Temple's bound for H₈⁷⁺ as a piece of the face-centred cubic lattice

Nuclei 1–8, each of charge 1, are fixed at (0,1,2), (1,1,1), (2,0,1), (2,1,0), (2,2,1), (3,0,0), (3,1,1) and (3,2,2), in units of 1.5/√2. An electron in ℝ³, at distances r₁, …, r₈ from them, has H = −½Δ − 1/r₁ − … − 1/r₈ in atomic units. We enclose its ground energy E from a trial function's mean ⟨H⟩ and variance σ².

Bounds are rounded outwards (lower ones down, upper ones up), and gaps come from the printed numbers. Each basis's ⟨H⟩ and Eckart's numerator are rounded up, and ρ and Eckart's denominator down.

The point group is C₁, and no two sites are equivalent. The distances, which the sums use unrounded, are
site | to 1 | to 2 | to 3 | to 4 | to 5 | to 6 | to 7 | to 8 | others' charge/distance, summed | ⟨H⟩ in its 1s orbital
1 | 0 | 1.5 | 2.60 | 3 | 2.60 | 3.97 | 3.35 | 3.35 | 2.62 | −3.01
2 | 1.5 | 0 | 1.5 | 1.5 | 1.5 | 2.60 | 2.12 | 2.60 | 3.91 | −4.04
3 | 2.60 | 1.5 | 0 | 1.5 | 2.12 | 1.5 | 1.5 | 2.60 | 3.91 | −4.04
4 | 3 | 1.5 | 1.5 | 0 | 1.5 | 1.5 | 1.5 | 2.60 | 4.05 | −4.13
5 | 2.60 | 1.5 | 2.12 | 1.5 | 0 | 2.60 | 1.5 | 1.5 | 3.91 | −4.04
6 | 3.97 | 2.60 | 1.5 | 1.5 | 2.60 | 0 | 1.5 | 3 | 3.36 | −3.59
7 | 3.35 | 2.12 | 1.5 | 1.5 | 1.5 | 1.5 | 0 | 1.5 | 4.10 | −4.17
8 | 3.35 | 2.60 | 2.60 | 2.60 | 1.5 | 3 | 1.5 | 0 | 3.12 | −3.43

If ρ is at most the next level, then ⟨(H−E)(H−ρ)⟩ ≥ 0, so E ≥ ⟨H⟩ − σ²/(ρ − ⟨H⟩) once ⟨H⟩ < ρ. Birman–Schwinger with N Sturmian shells on each of the 8 sites and a bounded tail certifies these floors under the first three levels:
N | lowest | second | third | time
2 | −6.10 | −5.73 | −5.71 | 60 ms
4 | −5.08 | −4.14 | −4.09 | 0.1 s
6 | −5.01 | −4.01 | −3.96 | 0.9 s
7 | −5.003 | −3.990 | −3.949 | 2.2 s
So take ρ = −3.99.

As a first trial function u, add up
−e^(−0.25r₁²) + e^(−2r₁²);
e^(−0.25r₂²) + 7e^(−2r₂²);
e^(−0.25r₃²) + 8e^(−2r₃²);
e^(−0.25r₄²) + 10e^(−2r₄²);
e^(−0.25r₅²) + 7e^(−2r₅²);
−e^(−0.25r₆²) + 4e^(−2r₆²);
3e^(−0.25r₇²) + 10e^(−2r₇²);
−e^(−0.25r₈²) + 2e^(−2r₈²).
With T = −½Δ and V = T − H, normalized u has ⟨T⟩ = 0.849, ⟨V⟩ = 5.612, ‖Tu‖² = 2.72, 2⟨Tu,Vu⟩ = 12.49 and ⟨V²⟩ = 34.03. So ⟨H⟩ is in [−4.764, −4.763] and σ² = ‖Hu‖² − ⟨H⟩² ≈ 2.72 − 12.49 + 34.03 − 22.69, from unrounded integrals, is at most 1.58, which gives E ≥ −4.764 − 1.58/0.773 ≥ −6.81.

Now give each site Gaussians with exponents 0.05×2.5ʲ, j = 0–31 for s, 1–10 for p, 1–6 for d and 2–4 for f; the interval integrals take 93 s. Temple uses the Ritz vector, and Lehmann's bound is Temple's maximized over the basis, which grows in j or in angular momentum, whichever gives the smaller σ². The split is the percentage of σ² within 0.08 of a site, from 0.08 to 0.8, and beyond 0.8 (uncertified).
basis | size | ⟨H⟩ | σ² ≤ | split | Temple | Lehmann | its gap/(−E)
s, j≤3 | 32 | −4.879 | 1.11 | 30/51/19 | −6.13 | −6.06 | 24%
s, j≤6 | 56 | −4.919 | 0.660 | 50/27/23 | −5.63 | −5.56 | 13%
s, j≤10 | 88 | −4.921 | 0.354 | 21/36/43 | −5.31 | −5.26 | 6.8%
sp, j≤10 | 328 | −4.9907 | 0.0870 | 75/14/11 | −5.078 | −5.073 | 1.6%
sp, j≤15 | 368 | −4.9907 | 0.0293 | 26/41/33 | −5.020 | −5.015 | 0.49%
spd, j≤15 | 608 | −4.99345 | 0.00744 | 92/4/4 | −5.0009 | −5.0007 | 0.15%
spd, j≤20 | 648 | −4.99345 | 0.00129 | 55/20/25 | −4.9948 | −4.9947 | 0.025%
spd, j≤25 | 688 | −4.993453 | 0.000669 | 14/38/48 | −4.99412 | −4.99400 | 0.011%
spdf, j≤25 | 856 | −4.9934900 | 9.92×10⁻⁵ | 75/15/10 | −4.993589 | −4.993582 | 0.0018%
spdf, j≤31 | 904 | −4.9934900 | 3.33×10⁻⁵ | 26/44/30 | −4.993524 | −4.993518 | 0.00056%
In the last row Temple's bound is 3.33×10⁻⁵/1.00 ≈ 3.3×10⁻⁵ under ⟨H⟩, and beats the Sturmian floor −5.003.

Raising the top exponent from 46566 to 4.5×10⁶ divides σ² by 5.8 and lifts Temple's bound by 0.0061, while the unrounded ⟨H⟩ moves by 6×10⁻⁹. A missing cusp costs variance in proportion to (charge × ψ)² at the site. The best ψ has |ψ| = 0.033 at {1}, |ψ| = 0.32 at {2}, |ψ| = 0.37 at {3}, |ψ| = 0.45 at {4}, |ψ| = 0.35 at {5}, |ψ| = 0.19 at {6}, |ψ| = 0.44 at {7} and |ψ| = 0.11 at {8}, which, counting every site, predicts shares of <1%, 13%, 17%, 25%, 15%, 4%, 24% and 1%; within 0.08 of the sites, the row spd, j≤15 has <1%, 13%, 17%, 25%, 15%, 4%, 24% and 2%.

Leaving out some of the 904 functions moves the two unrounded bounds as follows:
left out | ⟨H⟩ rises by | Lehmann falls by
j>10 | 5.2×10⁻⁶ | 0.064
exponents up to 0.125 | 1.1×10⁻⁷ | 1.0×10⁻⁶
p | 0.00079 | 0.015
d | 0.00094 | 0.0068
f | 3.6×10⁻⁵ | 0.00041
those on {1} | 4.8×10⁻⁵ | 0.00040
those on {2} | 0.0036 | 0.0065
those on {3} | 0.0041 | 0.018
those on {4} | 0.0058 | 0.059
those on {5} | 0.0041 | 0.0089
those on {6} | 0.0012 | 0.0029
those on {7} | 0.0061 | 0.019
those on {8} | 0.00054 | 0.0030

The second level's floor from N = 2, −5.73, is under E itself and can't serve as ρ. With ρ = −4.14 from N = 4, Temple's last gap would be 3.9×10⁻⁵ in place of 3.3×10⁻⁵. Lehmann's method with two levels under ρ = −3.95 gives E ≥ −4.993519, no gain. Its floor for the second level, with the second Ritz value, puts that level in [−3.9764, −3.9747], which is [1.0170, 1.0189] above E. By Eckart's inequality, at most (⟨H⟩ − E)/(ρ − E) ≤ 2.8×10⁻⁵/1.00 ≤ 2.8×10⁻⁵ of the last Ritz vector's squared norm lies outside the true state. Altogether −4.993518 ≤ E ≤ −4.99349.